Stretching zero-point energy of tetrafluorostannane

Consider the 4 bonds of tetrafluorostannane (SMILES [F][Sn]([F])([F])[F]), leaving out all other motion: 1, 2, 3 and 4 are Sn–F (1.912 Å, a = 1.66 Å⁻¹). With Δrᵢ a bond's extension and aᵢ its Morse parameter, let xᵢ = aᵢΔrᵢ ∈ ℝ, pᵢ = −i∂/∂xᵢ and yᵢ = 1 − exp(−xᵢ). Wilson's kinetic matrix and B3LYP/def2-SVP force constants, rounded and without couplings under 0.4%, give symmetric matrices g and f. In cm⁻¹, H = p·gp + y·fy, with

p·gp = 2.83(p₁² + p₂² + p₃² + p₄²) − 0.26(p₁p₂ + p₁p₃ + p₁p₄ + p₂p₃ + p₂p₄ + p₃p₄),
y·fy = 39800(y₁² + y₂² + y₃² + y₄²) + 850(y₁y₂ + y₁y₃ + y₁y₄ + y₂y₃ + y₂y₄ + y₃y₄).

Bound its lowest eigenvalue E. All claims are about this model, not about experiment.

Bounds, including any figure marked "at least" or "at most", are rounded outwards (lower ones down, upper ones up); within lower bounds, ε and d·η/2 are rounded up, and the bonds' energies down, while the full N is shrunk slightly. The percentages below come from the printed numbers.

Uncoupled, each bond would be a Morse oscillator with energy √(gᵢᵢfᵢᵢ) − gᵢᵢ/4, in all 4·334.902 = 1339.608. Since |2gᵢⱼpᵢpⱼ| ≤ ε(gᵢᵢpᵢ² + gⱼⱼpⱼ²) for ε = |gᵢⱼ|/√(gᵢᵢgⱼⱼ), and likewise for f, paying for the cross terms leaves the shares (0.862, 0.862, 0.862, 0.862) of the gᵢᵢ and (0.967, 0.967, 0.967, 0.967) of the fᵢᵢ. So E ≥ 4·305.79 = 1223.16, and with one quantum in bond 1 the next level is at least 1831.1.

Completing a square with any vector field F(x) gives p·gp ≥ div F − F·g⁻¹F. Take F = N(y − η) for a matrix N with diagonal d, so that div F = Σdᵢ(1 − yᵢ), and put η = f⁻¹d/2. What remains is a quadratic form, and

E ≥ tr N − d·η/2 whenever f − Nᵀg⁻¹N ⪰ 0.

For N = diag(316.5, 316.5, 316.5, 316.5) that matrix has the pivots 4150, 3700, 2790, 82.3, and E ≥ 1266 − 2.44. The choice N = √(gf) makes the matrix vanish. Its trace is half the sum of the harmonic frequencies 633.2, 682.8, 682.8, 682.8, which before their rounding is at least 1340.7627. It has d = (335.19, 335.19, 335.19, 335.19) and η = (0.00408, 0.00408, 0.00408, 0.00408), whose unrounded values give d·η/2 ≤ 2.7354. A rounded version that passes the test exactly is N = [335.18, −6.2, −6.2, −6.2; −6.2, 335.18, −6.2, −6.2; −6.2, −6.2, 335.18, −6.2; −6.2, −6.2, −6.2, 335.18], which gives 1337.984.

From above, take the product of exp(−bᵢ(1 − mᵢ)xᵢ + bᵢyᵢ), with b = (118.6, 118.6, 118.6, 118.6) and means ⟨y⟩ = m = (0.00409, 0.00409, 0.00409, 0.00409). Its energy is 668.53 (kinetic) + 668.42 (variances) + 2.75 (m·fm). Ritz's method multiplies it by polynomials in y. Each distance below is to the best opposite bound, 1338.029889 or 1338.029893, relative to the anharmonic correction 2.7354.

method | bound | distance | time
N diagonal | ≥ 1263.56 | 2720% | 30 ms
N full (16 entries) | ≥ 1338.0273 | 0.095% | 2 ms
degree 0 (1 function) | ≤ 1339.7 | 61% | 30 ms
degree 2 (15 functions) | ≤ 1338.0396 | 0.36% | 30 ms
degree 4 (70 functions) | ≤ 1338.029956 | 0.0024% | 40 ms
degree 6 (210 functions) | ≤ 1338.029893 | 0.00015% | 60 ms

Temple's inequality, with the variance 0.001526 at degree 6 and the next level's bound 1831.1, gives E ≥ 1338.029889. That beats the full N. So 1338.029889 ≤ E ≤ 1338.029893 for tetrafluorostannane, and the uncoupled value is too high by at least 1.5.

Relative to the diagonal, bonds 1 and 2 are coupled by −0.046 in g and 0.011 in f, and their y's have correlation −0.029 in the Ritz state. Ignoring it in every pair costs at most 75 from below (N diagonal) and at most 1.7 from above (a product).

Gaps and ratios use the printed bounds unless stated. Intermediate decimals and uncertified values are each rounded from full precision. The final lower bound is from Temple's inequality. The rounded N that is printed proves less.